Two-sided bounds on the three lowest P° levels of charges −3, −1, +4 with masses 1, 3, ∞

Particles 1, 2 and 3 have charges −3, −1, +4 and masses 1, 3, ∞, and move in continuous space. With ħ = 1,
H = p₁²/2 + p₂²/6 − 12/r₁ − 4/r₂ + 3/r₁₂,
where r₁ and r₂ are measured from particle 3.
The P° sector has L = 1 and odd parity. Its continuum starts at E∞ = −72, the 1s energy of the pair (1, 3). Enclose its lowest levels E₁ ≤ E₂ ≤ E₃, relative to the binding energies Bₖ = E∞ − Eₖ.

Bounds and the final ranges are rounded outwards (lower ends down, upper ends up). Gaps, shortfalls and percentages in the text come from the printed numbers, unless stated otherwise.

Dropping the repulsion. Removing the positive term 3/r₁₂ lowers every level and leaves the hydrogenic energies −72/n₁² − 24/n₂², of which those with both particles above 1s lie in the continuum. So E₁ ≥ −78.00000 (1s2p), E₂ ≥ −74.66667 (1s3p), E₃ ≥ −73.50000 (1s4p) and E₄ ≥ −72.96000 (1s5p). Particle 1's orbital is named first. The radial functions begin 1s ∝ exp(−12r₁), 2p ∝ r₂ exp(−6r₂), 3p ∝ r₂(1 − 2r₂) exp(−4r₂), 4p ∝ r₂(1 − 3r₂ + 1.8r₂²) exp(−3r₂) and 5p ∝ r₂(1 − 3.6r₂ + 3.456r₂² − 0.9216r₂³) exp(−2.4r₂).

Bazley's projection. Part of the repulsion can be put back: summed over the lowest j of these states, Cauchy–Schwarz gives 1/r₁₂ ≥ Σ |m⟩(D⁻¹)ₘₙ⟨n| with Dₘₙ = ⟨m|r₁₂|n⟩. For 1s2p, 1s3p, 1s4p and 1s5p,
D ≈ [0.437, −0.143, −0.0590, −0.0354; −0.143, 1.05, −0.311, −0.127; −0.0590, −0.311, 1.92, −0.530; −0.0354, −0.127, −0.530, 3.05],
3D⁻¹ ≈ [7.33, 1.16, 0.473, 0.216; 1.16, 3.23, 0.631, 0.258; 0.473, 0.631, 1.77, 0.340; 0.216, 0.258, 0.340, 1.06],
whose diagonal keeps 84%, 82%, 80% and 75% of their mean repulsions 8.74, 3.92, 2.21 and 1.42. Adding such a matrix, unrounded, to the j energies and diagonalizing gives the bounds below, for some of the j tried. States left out keep their energies, and are named in brackets where they set a bound.
j | up to | E₁ ≥ | E₂ ≥ | E₃ ≥ | E₄ ≥
1 | 1s2p | −74.66667 (1s3p) | −73.50000 (1s4p) | −72.96000 (1s5p) | −72.66667 (1s6p)
2 | 1s3p | −73.50000 (1s4p) | −72.96000 (1s5p) | −72.66667 (1s6p) | −72.48980 (1s7p)
3 | 1s4p | −72.96000 (1s5p) | −72.66667 (1s6p) | −72.48980 (1s7p) | −72.39932
4 | 1s5p | −72.66667 (1s6p) | −72.48980 (1s7p) | −72.40210 | −72.37500 (1s8p)
5 | 1s6p | −72.48980 (1s7p) | −72.40210 | −72.37500 (1s8p) | −72.29630 (1s9p)
13 | 1s14p | −72.40210 | −72.17451 | −72.10667 (1s15p) | −72.09703
14 | 1s15p | −72.40210 | −72.17451 | −72.09703 | −72.09375 (1s16p)
16 | 1s17p | −72.40210 | −72.17451 | −72.09703 | −72.07408 (1s18p)
17 | 1s18p | −72.40210 | −72.17451 | −72.09703 | −72.06649 (1s19p)
18 | 1s19p | −72.40210 | −72.17451 | −72.09703 | −72.06167
21 | 1s22p | −72.40210 | −72.17451 | −72.09703 | −72.06167

Temple and Lehmann. Take the bound on E₄, rounded down, as ρ = −72.0617. No level lies between E₃ and ρ, so (H − E₃)(H + 72.0617) ≥ 0. Any ψ with ⟨H⟩ < −72.0617 and variance σ² then gives E₃ ≥ ⟨H⟩ − σ²/(−72.0617 − ⟨H⟩). Temple's bound uses the third Rayleigh–Ritz function, and Lehmann's the function that maximizes the right-hand side, among
ψ = [w₂P(Ω) + w₁P(Ω − 2)] exp(−12r₁ − 0.53r₂) + [w₂P(Ω − 2) + w₁P(Ω − 3)] exp(−12r₁ − 2.5r₂) + [w₂P(Ω − 1) + w₁P(Ω − 2)] exp(−14r₁ − 14r₂),
where wⱼ = xⱼ + iyⱼ, and each P(n) is any polynomial of degree n in r₁, r₂, r₁₂ (absent for n < 0). For φ = w₂ exp(−12r₁ − 0.53r₂), with θᵢ the angle at particle i,
Hφ/φ ≈ −72.047 − 3.65/r₂ + 3/r₁₂,
[H, r₁₂]φ/φ ≈ −5/(3r₁₂) + 12 cos θ₁ + 0.177 cos θ₂ + (1/3)w₁/(w₂r₁₂),
so a factor 1 + 2.25r₁₂ cancels φ's pole at r₁₂ = 0. The table gives the Ritz upper bound, that function's variance, the two lower bounds, and the gap from Lehmann to Ritz.
Ω | terms | Ritz | σ² | Temple | Lehmann | gap/B₃ | seconds
1 | 5 | −46.949 | 1780 | – | – | – | 0.01
2 | 17 | −72.0838 | 0.0376 | −73.8 | −72.108 | 0.26 | 0.04
3 | 43 | −72.0929 | 0.0181 | −72.68 | −72.0985 | 0.059 | 0.1
4 | 89 | −72.0941 | 0.00218 | −72.162 | −72.0968 | 0.029 | 0.4
5 | 161 | −72.09419 | 2.07e-4 | −72.1006 | −72.0956 | 0.015 | 1
6 | 265 | −72.094192 | 1.88e-5 | −72.09478 | −72.09444 | 0.0026 | 4
Up to Ω = 1 the Ritz value exceeds −72.0617, so no lower bound is given. Interval arithmetic certifies −72.09444 ≤ E₃ ≤ −72.094192, and the upper bound gives the scale B₃ ≈ 0.09419.

A certificate of 10 terms:
ψ = (1 + 0.94r₂ − 0.0048r₁₂ − 0.83r₂² + 0.11r₂³ + 0.00015r₂²r₁₂) w₂ exp(−12r₁ − 0.53r₂) + (−3.3r₂ + 0.24r₁₂) w₂ exp(−12r₁ − 2.5r₂) + (−39r₁r₂ + 36r₁r₁₂) w₂ exp(−14r₁ − 14r₂)
has ⟨H⟩ ≈ −72.07370 and σ² ≈ 2.986e-4. Subtracting 2.986e-4/0.012 gives E₃ ≥ −72.0986, which is 0.047 B₃ short of the upper bound. Refitting without each term in turn, with unrounded coefficients, multiplies the shortfall by 1.0, 1.1, 1.1, 1.6, 3.2, 1.1, 1.0, 1.1, 1.0, 1.0. With so few terms the bound is still weaker than Bazley's −72.09703.

Lehmann's bound on E₃ at Ω = 4, with other proved values of ρ, each rounded down, and its shortfall from the upper bound −72.094192:
level that ρ bounds, and how | ρ | E₃ ≥ | shortfall/B₃
E₄, Bazley, j = 14 | −72.09375 | −72.167 | 0.77
E₄, as above | −72.0617 | −72.0968 | 0.028

Level 2. The lower bound on E₃, rounded down, now serves as ρ = −72.0945, with
ψ = [w₂P(Ω) + w₁P(Ω − 2)] exp(−12r₁ − 0.71r₂) + [w₂P(Ω − 1) + w₁P(Ω − 2)] exp(−14r₁ − 14r₂). Its first term has Hφ/φ ≈ −72.084 − 3.53/r₂ + 3/r₁₂.
Ω | terms | Ritz | σ² | Temple | Lehmann | gap/B₂ | seconds
1 | 5 | −72.147 | 0.0141 | −72.42 | −72.229 | 0.49 | 0.01
2 | 16 | −72.162 | 0.0293 | −72.60 | −72.173 | 0.066 | 0.04
3 | 38 | −72.1666 | 0.0270 | −72.55 | −72.1701 | 0.021 | 0.09
4 | 75 | −72.1675 | 0.0132 | −72.35 | −72.1687 | 0.0072 | 0.3
5 | 131 | −72.16764 | 0.00490 | −72.235 | −72.16840 | 0.0045 | 0.8
6 | 210 | −72.16767 | 0.00157 | −72.190 | −72.16834 | 0.0040 | 2
At Ω = 2, by the unrounded values, Lehmann gives up about 0.040 in ⟨H⟩ to cut σ² from 0.0293 to 0.00138. So −72.16834 ≤ E₂ ≤ −72.16767, and the upper bound gives the scale B₂ ≈ 0.1677.

A certificate of 9 terms:
ψ = (1 − 3.2r₂ + 0.79r₂² + 0.18r₁r₂ − 0.18r₁r₁₂ + 0.00079r₁₂² + 0.076r₂³ − 0.051r₁r₂² + 0.051r₁r₂r₁₂) w₂ exp(−12r₁ − 0.71r₂)
has ⟨H⟩ ≈ −72.11705 and σ² ≈ 0.001217. Subtracting 0.001217/0.02255 gives E₂ ≥ −72.1711, which is 0.020 B₂ short of the upper bound. Refitted without each term in turn, the shortfall grows by factors of 1.2, 2.4, 1.6, 1.3, 1.3, 1.1, 1.5, 1.4, 1.4.

Uncertified moments of three trial functions for E₂, where a cusp is the mean logarithmic slope of ψ at contact:
function | Ritz, Ω = 2 | Lehmann, Ω = 2 | Ritz, Ω = 6
⟨r₁⟩ | 0.1250 | 0.1250 | 0.1250
⟨r₂⟩ | 4.569 | 7.456 | 4.138
⟨r₁₂⟩ | 4.571 | 7.457 | 4.140
⟨1/r₁₂⟩ | 0.2818 | 0.1454 | 0.3366
cusp in r₁ (Kato's value: −12) | −12.00 | −12.00 | −12.00

Level 1. The lower bound on E₂, rounded down, now serves as ρ = −72.169, with
ψ = [w₂P(Ω) + w₁P(Ω − 2)] exp(−12r₁ − 1.1r₂) + [w₂P(Ω − 1) + w₁P(Ω − 2)] exp(−14r₁ − 14r₂). Its first term has Hφ/φ ≈ −72.202 − 3.27/r₂ + 3/r₁₂.
Ω | terms | Ritz | σ² | Temple | Lehmann | gap/B₁ | seconds
0 | 1 | −72.348 | 0.0678 | −72.73 | −72.73 | 1.0 | 0.01
1 | 5 | −72.3725 | 0.146 | −73.09 | −72.419 | 0.12 | 0.01
2 | 16 | −72.3768 | 0.123 | −72.97 | −72.3822 | 0.014 | 0.04
3 | 38 | −72.3777 | 0.0592 | −72.67 | −72.3820 | 0.011 | 0.1
4 | 75 | −72.3780 | 0.0188 | −72.468 | −72.3817 | 0.0098 | 0.3
5 | 131 | −72.3781 | 0.00478 | −72.401 | −72.3810 | 0.0077 | 0.9
6 | 210 | −72.3781 | 0.00101 | −72.3830 | −72.3796 | 0.0040 | 2
At Ω = 2, by the unrounded values, Lehmann gives up about 0.15 in ⟨H⟩ to cut σ² from 0.123 to 0.00867. So −72.3796 ≤ E₁ ≤ −72.3781, and the upper bound gives the scale B₁ ≈ 0.3781.

A certificate of 8 terms:
ψ = (r₂ + 0.091r₁₂ + 4r₂² − 0.71r₁r₂ + 0.71r₁r₁₂ − 0.07r₂³ + 0.072r₁r₂r₁₂ − 0.071r₁r₁₂²) w₂ exp(−12r₁ − 1.1r₂)
has ⟨H⟩ ≈ −72.22433 and σ² ≈ 0.008742. Subtracting 0.008742/0.05533 gives E₁ ≥ −72.3824, which is 0.011 B₁ short of the upper bound. Refitted without each term in turn, the shortfall grows by factors of 1.1, 2.2, 3.2, 1.4, 1.4, 1.0, 1.0, 1.0.

Where the slack in E₁ is. By quadrature, each range of the larger distance holds these shares of the Ritz function's probability and variance:
max(r₁, r₂) | probability at Ω = 4 | σ² at Ω = 2 | σ² at Ω = 4
below 0.04 | < 0.1% | 0.8% | 3.4%
0.04 to 0.3 | 0.3% | 47.9% | 53.6%
0.3 to 2 | 72.1% | 44.3% | 31.8%
2 to 4 | 26.9% | 3.2% | 3.6%
above 4 | 0.7% | 3.8% | 7.6%

What follows. Far out, particle 2 feels −1/r and has reduced mass 3, so B = 1.5/ν² defines an effective quantum number ν. The last 3 columns show how far each lower bound falls short of the best upper one, divided by that level's scale.
k | Bₖ | ν | no repulsion | Bazley | Lehmann
1 | 0.3781 to 0.3796 | 1.987 to 1.992 | 15 | 0.063 | 0.0040
2 | 0.16767 to 0.16834 | 2.985 to 2.992 | 15 | 0.041 | 0.0040
3 | 0.094192 to 0.094440 | 3.985 to 3.991 | 15 | 0.030 | 0.0026